Freezing one spin at a time: a lower bound for a 12-site piece of the triangular lattice in the attractive Hubbard model

The sites, with one orbital each, lie on a triangular grid:

 1   2
   3
 4   5       6
   7   8   9  10
11  12

The 18 nearest-neighbour bonds are 1–2–3–4–5, 7–8–9–10, 11–12, 1–3, 3–5, 4–7, 5–7, 5–8, 6–9, 6–10, 7–11, 7–12 and 8–12. The Hamiltonian is H = −t Σ hᵢⱼ + U Σ nᵢ↑nᵢ↓, where hᵢⱼ = Σσ (c†ᵢσ cⱼσ + h.c.) hops along a bond. Here t = 1 and U = −2, so energies are in units of t.

We bound E₀, the lowest energy of this finite lattice model with eight electrons, from below using only 12×12 matrices.

Bounds are rounded outwards (lower ones down, upper ones up), unless marked “about”. Gaps and percentages come from the printed numbers.

The one-electron levels are −3.509, −2.286, −2, −1, −0.298, 1 (five times), 2 and 2.092, so eight free electrons close a shell below a gap of 0.702. Minimizing the one-body part and the interaction separately gives about −25.59. From above, the best determinant found gives −20.3266 and a Lanczos vector of spin 0 over 245,025 determinants gives E₀ ≤ −20.8792, a correlation energy of 0.5526.

Every multiplet has a state with four electrons of each spin. Write H = H↑ + H↓, where H↑ has the up spins' one-body terms and half of the interaction. The down electrons don't move in H↑ (a Falicov–Kimball model), so its minimum is found by freezing them on four sites, lowering those by 1, and filling the lowest four levels. H↓ has the same minimum. There are 495 patterns, in 283 symmetry classes, and all were bounded in interval arithmetic in 0.01 s. These are the lowest eight and the highest two. A bond is cut if just one of its ends holds a frozen electron.

frozen on | equivalent patterns | bonds cut | moving electrons there | energy ≥
{1, 5, 9, 12} | 2 | 12 | 2.12 | −10.6017
{1, 4, 9, 12} | 2 | 11 | 2.09 | −10.5715
{3, 5, 9, 12} | 1 | 12 | 2.07 | −10.5644
{1, 3, 9, 12} | 2 | 10 | 2.01 | −10.5419
{1, 5, 9, 11} | 2 | 11 | 2.07 | −10.5404
{1, 5, 6, 12} | 4 | 11 | 2.07 | −10.5398
{3, 5, 9, 11} | 1 | 11 | 2.05 | −10.5221
{3, 4, 9, 12} | 1 | 11 | 2.02 | −10.5219
{6, 7, 8, 10} | 1 | 9 | 1.39 | −10.0560
{6, 8, 9, 10} | 1 | 3 | 1.31 | −10.0328

With {1, 5, 9, 12} frozen, the filled levels are −3.879, −2.690, −2.414 and −1.618, and the next is −0.376. Before rounding, the filled levels add up to the table's first energy, so E₀ ≥ 2×(−10.6017) = −21.2034. That closes 93% of the distance from −25.59 to the upper bound and leaves 59% of the correlation energy.

Nothing yet makes the frozen and the moving electrons share one density, as the two spins do at Sᶻ = 0 in any multiplet. Adding Σ wᵢ(nᵢ↑ − nᵢ↓) to H↑ and subtracting it from H↓ leaves H unchanged, and keeps the halves mirror images. A moving electron now pays wᵢ and a frozen one −wᵢ. The table gives mean densities per spin and site for the pattern above, each rounded on its own, and tuned values of w, with w₁ = 0.

equivalent sites | frozen | moving | trial state | w
1, 2 | 1/2 | 0.40 | 0.38 | 0
3 | 0 | 0.30 | 0.36 | 0.03
4 | 0 | 0.23 | 0.33 | 0
5 | 1 | 0.52 | 0.39 | −0.04
6, 10 | 0 | 0.22 | 0.29 | 0.02
7 | 0 | 0.26 | 0.31 | 0.04
8 | 0 | 0.19 | 0.20 | 0.09
9 | 1 | 0.52 | 0.38 | −0.06
11 | 0 | 0.20 | 0.28 | 0.03
12 | 1 | 0.54 | 0.41 | −0.05

lowest patterns now | bonds cut | filled levels' sum ≥ | Σw over the pattern | energy ≥
{1, 3, 4, 7} | 8 | −10.4112 | 0.07 | −10.4812
{3, 6, 8, 11} | 12 | −10.3108 | 0.17 | −10.4808
{1, 5, 9, 12} | 12 | −10.6301 | −0.15 | −10.4801
{1, 4, 7, 9} | 11 | −10.4996 | −0.02 | −10.4796
{1, 5, 6, 12} | 11 | −10.5494 | −0.07 | −10.4794
{1, 4, 9, 12} | 11 | −10.5885 | −0.11 | −10.4785

So E₀ ≥ 2×(−10.4812) = −20.9624, and the gap shrinks by 74%, to 15% of the correlation energy. For other U and electron numbers N the same steps give:

U | N | a lowest pattern at w = 0 | bonds cut | E₀ ≥ | with tuned w | E₀ ≤ (determinant)
−4 | 8 | {1, 5, 9, 12} | 12 | −26.022 | −25.735 | −23.425
0.5 | 8 | {6, 8, 10, 11} | 8 | −17.055 | −16.960 | −16.909
2 | 8 | {6, 8, 10, 11} | 8 | −15.709 | −15.433 | −14.878
4 | 8 | {4, 6, 8, 11} | 11 | −14.453 | −14.112 | −12.317
8 | 8 | {1, 6, 10, 11} | 6 | −13.003 | −12.672 | −9.244
16 | 8 | {1, 6, 10, 11} | 6 | −12.089 | −11.622 | −7.276
−2 | 2 | {7} | 5 | −7.604 | −7.426 | −7.339
−2 | 4 | {3, 7} | 9 | −13.050 | −12.737 | −12.474
−2 | 6 | {3, 7, 9} | 12 | −18.074 | −17.643 | −17.251
−2 | 10 | {1, 4, 6, 8, 11} | 13 | −23.633 | −23.233 | −22.557
−2 | 12 | {1, 2, 4, 6, 8, 11} | 13 | −24.304 | −23.954 | −23.226
−2 | 14 | {1, 2, 4, 6, 8, 10, 11} | 13 | −24.958 | −24.634 | −23.833